Weighted clusters for the spin-1/2 Heisenberg model in a field on the kagome lattice with centred triangles, J = (1, 1), h = 1.2

Spins 1/2 sit on the infinite kagome lattice with centred triangles. Its 2D cell has five sites (A1 to A3, B1, B2), and A2(0,1) is A2 shifted by (0,1) cells. Each cell's twelve bonds form two symmetry classes:
class 1, J₁ = 1: A1–A2, A1–A2(0,1), A1–A3, A1–A3(−1,1), A2–A3, A2–A3(−1,0) (making a connected net)
class 2, J₂ = 1: A1–B1, A1–B2(0,1), A2–B1, A2–B2, A3–B1, A3–B2(1,0) (spokes, making a connected net)
H = Σ J Sᵢ·Sⱼ − h Σ Sᶻᵢ counts each bond once, with h = 1.2 and ħ = 1. Bound the ground-state energy per site, e.

Bounds are rounded outwards (lower ones down, upper ones up), and the levels in the term-by-term sum down. Gaps and percentages come from the printed numbers.

Let c₁, c₂ be the means of ⟨S·S⟩ over each class and m(A), m(B) those of ⟨Sᶻ⟩ over each letter's sites. Then e = 1.2 c₁ + 1.2 c₂ − 0.72 m(A) − 0.48 m(B). Let each bond take the field 0.2 |J| from an A site and 0.4 |J| from a B site. One bond splits by its total Sᶻ, with levels −0.75, 0.25, 0.05, 0.45 in class 1; −0.25 ± √0.26, −0.05, 0.55 in class 2. Term by term, e ≥ −(6/5) × 0.75 − (6/5) × 0.76 = −1.8120.

Any state bounds e from above. These repeat a unit along the given cell vectors, perhaps with commuting or disjoint gates on top, so that interval arithmetic can evaluate them on the infinite lattice.
optimized unit | repeated by | e ≤
five unentangled spins | (1,0) (0,1) | −0.392 + 10⁻⁶
five spins with 12 commuting gates exp(−iθSᶻSᶻ), one a bond, in local axes | (1,0) (0,1) | −0.5041
one 15-site cluster | (1,1) (1,−2) | −0.5185
one 15-site cluster joined by three 4-site gates | (1,0) (1,−3) | −0.5316

For Anderson's cluster bound, spread one cell's total couplings, 6 for c₁, 6 for c₂, −3.6 for m(A) and −2.4 for m(B), over the matching terms in a cluster, to make an operator W. Averaged over its symmetry copies, ⟨W⟩ = 5e in the ground state, so e ≥ λ/5 for its lowest eigenvalue λ. The weights can be tuned, and other terms added with weights that cancel over equivalent places, since neither changes that average. These are six of 49 clusters tried with tuned weights, each the best trade-off of bound and simplicity in its size range, except V, picked as a weaker contrast:
I, A1 with four of its six neighbours: A1, B1, A2, A3, A2(0,1)
II, A1 with its six neighbours: A1, B1, B2(0,1), A2, A3, A2(0,1), A3(−1,1)
III, B1 with its three neighbours and five further sites: B1, A1, B2(0,1), A2, A3, A2(0,1), A3(−1,1), A2(1,0), A3(−1,0)
IV, B1 with its three neighbours and eight further sites: B1, A1, A2, A3, B2, B2(1,0), A2(1,0), A3(−1,0), A1(0,−1), A1(1,−1), A2(0,1), A3(−1,1)
V, a class-1 hexagon with six of its twelve neighbours: A1, A3, A2(1,0), A1(1,0), A3(0,1), A2(0,1), B1, B1(1,0), B1(0,1), B2(1,0), B2(0,1), B2(1,1)
VI, B1 with its three neighbours and nine further sites: B1, A1, A2, A3, B2, B2(1,0), B2(0,1), A1(0,−1), A2(1,0), A2(0,1), A3(−1,0), A1(1,−1), A3(−1,1)

The table has certified lower bounds on e, with the number of free weights in brackets. The gap is from a row's best bound to the best trial state's energy, relative to that energy's magnitude, 0.5316.
cluster | sites | bonds by class | equal weights | tuned weights | added pair terms | added three-site terms | gap | seconds
I | 5 | 4+3 | −0.7755 | −0.6244 (8) | −0.6241 (18) | −0.6142 (31) | 16% | 0.2
II | 7 | 6+6 | −0.6421 | −0.5837 (3) | −0.5826 (7) | −0.5803 (12) | 9.2% | 0.5
III | 9 | 8+6 | −0.7333 | −0.5835 (11) | −0.5823 (33) | −0.5780 (104) | 8.7% | 3
IV | 12 | 12+9 | −0.6491 | −0.5718 (15) | −0.5709 (63) | not run | 7.4% | 6
V | 12 | 6+12 | −0.8178 | none free | none free | none free | 54% | 0.5
VI | 13 | 12+12 | −0.6046 | −0.5671 (6) | −0.5667 (16) | not run | 6.6% | 4
On VI, tuned weights close 51% of the gap from −0.6046 and added pair terms 0.55%. The 9 sites of III beat the 12 of V by 0.2398.

Number the sites of VI from 1 to 13. Each row's terms share its weight evenly.
for | terms | equal weight | mean in a ground state of that W | tuned weight
c₁ | 2–3, 2–4, 3–4 | 1.5 | −0.235 | 2.68
c₁ | 2–10, 2–13, 3–8, 3–11, 4–9, 4–12 | 3 | 0.000 | 2.54
c₁ | 8–11, 9–12, 10–13 | 1.5 | −0.750 | 0.78
c₂ | 1–2, 1–3, 1–4 | 1.5 | −0.150 | 1.81
c₂ | 2–7, 3–5, 4–6 | 1.5 | −0.255 | 1.75
c₂ | 5–8, 5–11, 6–9, 6–12, 7–10, 7–13 | 3 | 0.000 | 2.44
m(A) | 2, 3, 4 | −1.2 | −0.063 | −2.05
m(A) | 8, 9, 10, 11, 12, 13 | −2.4 | 0.000 | −1.55
m(B) | 1 | −0.6 | 0.387 | −0.65
m(B) | 5, 6, 7 | −1.8 | 0.434 | −1.75
Equal weights let c₁ be −0.750 on 8–11 but 0.000 on the equivalent 2–10. Tuning gives these two terms the weights 0.26 and 0.42, and both means become −0.211 in a mixture of the tuned W's lowest states. For total Sᶻ = 1/2, 3/2, 5/2, 7/2, 9/2, W's lowest levels are −2.8311, −2.8357, −2.8362, −2.7741, −2.4748, and no other sector goes below the least of them. With these rounded weights, interval Cholesky factorization proves W ≥ −2.8363, so e ≥ −0.5673. The table's −0.5671 comes from a separate certificate, with the weights tuned to seven decimals.

The best lower bound is the table's entry for VI with added pair terms, whose certificate isn't printed. So −0.5667 ≤ e ≤ −0.5316, which is 0.1396 to 0.1747 below the unentangled state's −0.392. Diagonalizing 15 sites with periods (1,1) (1,−2) gives an uncertified −0.5545.
uncertified mean | optimum of cluster VI | best trial state | difference × coefficient in e
c₁ | −0.2121 | −0.1743 | 0.0454
c₂ | −0.1034 | −0.1021 | 0.0016
m(A) | −0.0038 | 0.0060 | −0.0071
m(B) | 0.3975 | 0.4077 | −0.0049
The last column adds up to 0.0350, which differs from cluster VI's gap of 0.0351 owing to rounding.

Retuning cluster IV, without added terms, at other values of h gives these bounds, beside its uncertified means:
h | e ≥ | c₁ | c₂ | m(A) | m(B)
0.45 | −0.4882 | −0.18 | −0.20 | −0.06 | 0.30
0.7 | −0.5111 | −0.18 | −0.19 | −0.05 | 0.32
0.95 | −0.5377 | −0.20 | −0.15 | −0.02 | 0.35
1.45 | −0.6139 | −0.22 | −0.07 | 0.02 | 0.42
1.7 | −0.6649 | −0.22 | −0.01 | 0.08 | 0.46
2.2 | −0.8014 | −0.19 | 0.06 | 0.17 | 0.49
Used as a trial state at another h, the original ground state has energy e + (−0.6 m(A) − 0.4 m(B))(h − 1.2), which can't be below that row's bound. Since e ≤ −0.5316, h = 1.7 gives 0.6 m(A) + 0.4 m(B) ≤ (−0.6649 + 0.5316)/(−0.5) ≤ 0.267 and h = 0.45 gives 0.6 m(A) + 0.4 m(B) ≥ (−0.4882 + 0.5316)/0.75 ≥ 0.057.